15 particles with the Coulomb repulsion 1/r in a periodic 3D cell

15 identical classical particles lie in a periodic cell of volume 15, which is a 1 : 1 : 2 box. They and their images interact by v(r) = 1/r, in a uniform neutralizing background. Enclose e₀, the least value of the energy per particle e.

Bounds, including those on the frustration, are rounded outwards (lower ones down, upper ones up). Gaps come from the printed bounds.

The edges are 1.957, 1.957, 3.915, and the wave exp(2πik·x) with indices (n₁ n₂ n₃) has k² = q/15.326, where q = 4n₁² + 4n₂² + n₃². Take Ewald's split v = s + w with s = erfc(√π r)/r, and let a hat denote the Fourier transform. Then e = b + ½ Σ s(r) + ½ Σ m ŵ(k). The first sum is over a particle's partners and images, averaged over particles, and the second over k ≠ 0, with m = |Σ exp(2πik·x)|²/225. The constant is b = [−ŝ(0) − w(0)]/2 = −1.5. Both sums are nonnegative, and a particle's own images give 9.47×10⁻⁷, so e₀ ≥ −1.5000.

A Bravais lattice fits if its reciprocal basis has integer indices with determinant ±15. The best found are:
basis | q | first three r (partners) | ½ Σ s | ½ Σ m ŵ | e, at most
(1 −1 −3) (0 2 −1) (1 0 4) | 17, 17, 20 | 1.06 (2), 1.084 (4), 1.174 (4) | 0.027593 | 0.030791 | −1.44161
(1 0 3) (0 2 −1) (2 −1 −1) | 13, 17, 21 | 0.95 (2), 1.028 (2), 1.145 (4) | 0.0368 | 0.0428 | −1.4204
(1 0 3) (1 −1 −3) (1 2 0) | 13, 17, 20 | 0.913 (2), 1.019 (2), 1.174 (2) | 0.0406 | 0.0448 | −1.4146
(1 −1 −2) (2 1 −1) (1 0 4) | 12, 21, 20 | 0.959 (2), 0.977 (2), 1.123 (2) | 0.0395 | 0.0480 | −1.4125
None of 304 numerical descents beats the first.

Following Delsarte and Yudin, move a function g(x) = Σ g_k cos(2πk·x)/15 from the first sum to the second. Both stay nonnegative if g lies below s summed over images and g_k ≥ −ŵ(k), and the bound rises by [g₀ − g(0)]/2. Linear programs find g, and Taylor bounds on boxes prove the inequality. Gaps are relative to the 0.0584 between b and the upper bound. Unused waves have g_k = 0, so their ½ Σ m ŵ is dropped, which is listed for the best trial on the same scale. The relaxed (dual) optimum can give an unused wave an impossible m ≤ −0.002, and the first with k² < 5.5 is named.
q up to | waves | lower bound | gap | dropped | violated | seconds
5 | 16 | −1.4887 | 81% | 53% | m(1 0 2) = −0.42 | 0.3
9 | 38 | −1.4778 | 62% | 53% | m(1 1 2) = −0.27 | 0.5
17 | 76 | −1.4704 | 49% | 23% | m(0 0 5) = −0.20 | 0.5
37 | 240 | −1.44512 | 6.0% | under 0.1% | m(1 0 6) = −0.0038 | 0.6
56 | 466 | −1.44379 | 3.7% | under 0.1% | m(1 1 7) = −0.15 | 1.2
73 | 676 | −1.44373 | 3.6% | under 0.1% | m(3 1 6) = −0.11 | 2.9
So −1.44373 ≤ e₀ ≤ −1.44161.

Some waves of the best certificate, with m averaged over those related by symmetry (uncertified; 0 means zero within the solvers' tolerance):
indices | number | q | k | ŵ | ŵ + g_k | m, relaxed | m, trial
(0 0 1) | 2 | 1 | 0.255 | 3.97 | 4.00 | 0 | 0
(0 0 2) | 2 | 4 | 0.511 | 0.537 | 0.533 | 0 | 0
(1 0 0) | 4 | 4 | 0.511 | 0.537 | 0.528 | 0 | 0
(1 0 2) | 8 | 8 | 0.722 | 0.118 | 0.0968 | 0 | 0
(0 0 3) | 2 | 9 | 0.766 | 0.0857 | 0.0683 | 0 | 0
(1 1 1) | 8 | 9 | 0.766 | 0.0857 | 0.0633 | 0 | 0
(1 1 2) | 8 | 12 | 0.885 | 0.0347 | 0.0159 | 0 | 0
(1 0 3) | 8 | 13 | 0.921 | 0.0261 | 0.0102 | 0 | 0
(0 0 4) | 2 | 16 | 1.022 | 0.0115 | 0.0037 | 0 | 0
(2 0 0) | 4 | 16 | 1.022 | 0.0115 | 0 | 0.19 | 0
(1 1 3) | 8 | 17 | 1.053 | 0.00880 | 0 | 0.24 | 0.25
(2 0 1) | 8 | 17 | 1.053 | 0.00880 | 0 | 0.028 | 0.25
(1 0 4) | 8 | 20 | 1.142 | 0.00404 | 0 | 0.28 | 0.25
(2 0 2) | 8 | 20 | 1.142 | 0.00404 | 0 | 0.18 | 0
(2 1 0) | 8 | 20 | 1.142 | 0.00404 | 0 | 0.040 | 0.25
(2 1 1) | 16 | 21 | 1.171 | 0.00314 | 0 | 0.21 | 0.13
(1 1 4) | 8 | 24 | 1.251 | 0.00148 | 0 | 0.15 | 0.25
(2 1 2) | 16 | 24 | 1.251 | 0.00148 | 0 | 0.13 | 0
(0 0 5) | 2 | 25 | 1.277 | 0.00116 | 0.0030 | 0 | 0
(2 0 3) | 8 | 25 | 1.277 | 0.00116 | 1.6×10⁻⁵ | 0 | 0
(2 1 3) | 16 | 29 | 1.376 | 0.000441 | 0.00036 | 0 | 0.13
Over all waves, and from unrounded values, the trial's ½ Σ (ŵ + g_k) m is 24% of the gap, with 17% from (2 1 3), and its pairs' s − g is the rest.

The infinite bcc crystal has e = −1.44423. This cell provably frustrates it, by between 0.00050 and 0.0027 per particle.